Quantum free energy of scalar vibrations on a three-dimensional net with coordination 3, 4 and 5 at T = 1/2

The infinite net has sites A to E in each cell (r₁,r₂,r₃). The bonds are A–B(0,−1,0), A–D, A–D(0,0,−1), B–B(1,0,0), B–C, C–D, C–E, C–E(0,0,−1), D–E, E–E(1,0,0) and their translates, where a bare letter means cell 0. Each site has one displacement u, with mass 2 on A and 1 on B, C, D, E and a pinning energy (1/2)u². Bonds have energy ½κ(u − u′)², with κ = 1 on every bond. With ħ and Boltzmann's constant 1, bound W, the excess of the quantum over the classical free energy per mode.

Bounds are rounded outwards (lower ones down, upper ones up), and the gaps between them come from the printed numbers. The factor by which the site weights grow is rounded up to a multiple of 1/2.

W is the mean of g = T ln(sinh y/y), y = √x, over the eigenvalues x = ω² of D, the matrix of force constants with each row divided by the mass of its site. As a sum of T ln(1 + x/ν²) over Matsubara frequencies ν, g(x) has derivatives of alternating sign. The absolute entries of D map the site weights (1, 2, 4, 3, 7) to (6, 19, 39, 28, 67), at most 10 times as much, so x ≤ 10, and pinning gives x ≥ 1/2.

Site A has three springs to mass 1, so Dᵢᵢ = 2 and (D²)ᵢᵢ = 2² + 3×1/2 = 11/2.
Site B has one spring to mass 2 and three springs to mass 1, so Dᵢᵢ = 5 and (D²)ᵢᵢ = 5² + 1/2 + 3×1 = 57/2.
Site C has four springs to mass 1, so Dᵢᵢ = 5 and (D²)ᵢᵢ = 5² + 4×1 = 29.
Site D has two springs to mass 2 and two springs to mass 1, so Dᵢᵢ = 5 and (D²)ᵢᵢ = 5² + 2×1/2 + 2×1 = 28.
Site E has five springs to mass 1, so Dᵢᵢ = 6 and (D²)ᵢᵢ = 6² + 5×1 = 41.

For k = 0, 1, …, the moments mₖ = ⟨xᵏ⟩ begin 1, 23/5, 132/5, 1699/10, 11661/10, 166937/20, 308133/5, 18655709/40. The means of (10 − x)xᵏ begin 27/5, 98/5, 941/10, 5329/10, 66283/20, 218419/10. Those of (x − 1/2)xᵏ begin 41/10, 241/10, 1567/10, 21623/20, 38819/5, 2298127/40, and with both factors 169/10, 843/10, 9717/20, 30477/10.

A Gauss, Radau or Lobatto rule replaces the spectrum by a few weighted nodes with the same moments up to order K, fixing none, one or both ends of x's range as nodes. The others are the roots of a polynomial that is orthogonal under the weight which vanishes at those ends. The rule integrates a Hermite interpolant of g, whose remainder has one sign, so rules with a node at 1/2 give lower bounds and the others upper bounds.
K = 1: Lobatto gives (54/95) g(1/2) + (41/95) g(10) ≈ 0.023 + 0.284, so W ≥ 0.307.
   Gauss gives g(23/5), so W ≤ 0.338.
K = 2: Radau gives (524/2205) g(1/2) + 0.7624 g(241/41) ≈ 0.0097 + 0.3194, so W ≥ 0.3291.
   Radau gives (729/860) g(98/27) + (131/860) g(10) ≈ 0.23102 + 0.10023, so W ≤ 0.3313.
K = 3: Lobatto gives 0.1721 g(1/2) + 0.7513 g(843/169) + 0.07663 g(10) ≈ 0.00705 + 0.27242 + 0.05042, so W ≥ 0.32989.
   Gauss, from the roots of 262x² − 2423x + 4229, gives 0.505252 g(2.33481) + 0.4947481 g(6.913277) ≈ 0.091622 + 0.238524, so W ≤ 0.33015.
K = 4: Radau, from the roots of 12332x² − 131249x + 300165, gives 0.092518 g(1/2) + 0.522785 g(3.32703) + 0.3846974 g(7.315929) ≈ 0.0037926 + 0.1315955 + 0.1946838, so W ≥ 0.330071.
   Radau, from the roots of 12398x² − 103330x + 159003, gives 0.424571 g(2.03631) + 0.545355 g(6.29810) + 0.0300742 g(10) ≈ 0.0677055 + 0.2426008 + 0.0197895, so W ≤ 0.330096.
K = 5: Lobatto, from the roots of 29450x² − 281306x + 556557, gives 0.06542 g(1/2) + 0.4558 g(2.798) + 0.460886 g(6.75381) + 0.017922 g(10) ≈ 0.002682 + 0.097824 + 0.217783 + 0.011793, so W ≥ 0.330082.
   Gauss, from the roots of 109922x³ − 1598430x² + 6715327x − 7367700, gives 0.324026 g(1.71400) + 0.440057 g(4.98872) + 0.235917 g(7.83878) ≈ 0.043893 + 0.159578 + 0.126615, so W ≤ 0.330086.

Gaps are relative to the last row's midpoint, W ≈ 0.330.
K | W ≥ | W ≤ | gap/W
6 | 0.33008447 | 0.33008484 | 0.00011%
7 | 0.330084633 | 0.330084685 | 1.6×10⁻⁵%
These rules and 16 exact moments took 0.2 s. The Wigner–Kirkwood series begins 23/60 − 11/150 + 1699/56700 − 3887/252000 ≈ 0.3245. At K = 6, knowing only x ≤ 20 gives W ≤ 0.33008510, and having no ceiling W ≤ 0.33008559, which multiply the gap by 1.7 and 3.0. A floor of 0 in place of 1/2 gives W ≥ 0.33008441, which multiplies it by 1.2.

The derivatives of √x and ln x alternate too, so the K = 7 rules put the zero-point energy per mode at 1.03300 ≤ ⟨ω⟩/2 ≤ 1.03343. Applied to T ln(2 sinh y), which includes the classical T ln(ω/T), they give the whole free energy per mode, 1.0165 ≤ f ≤ 1.0178.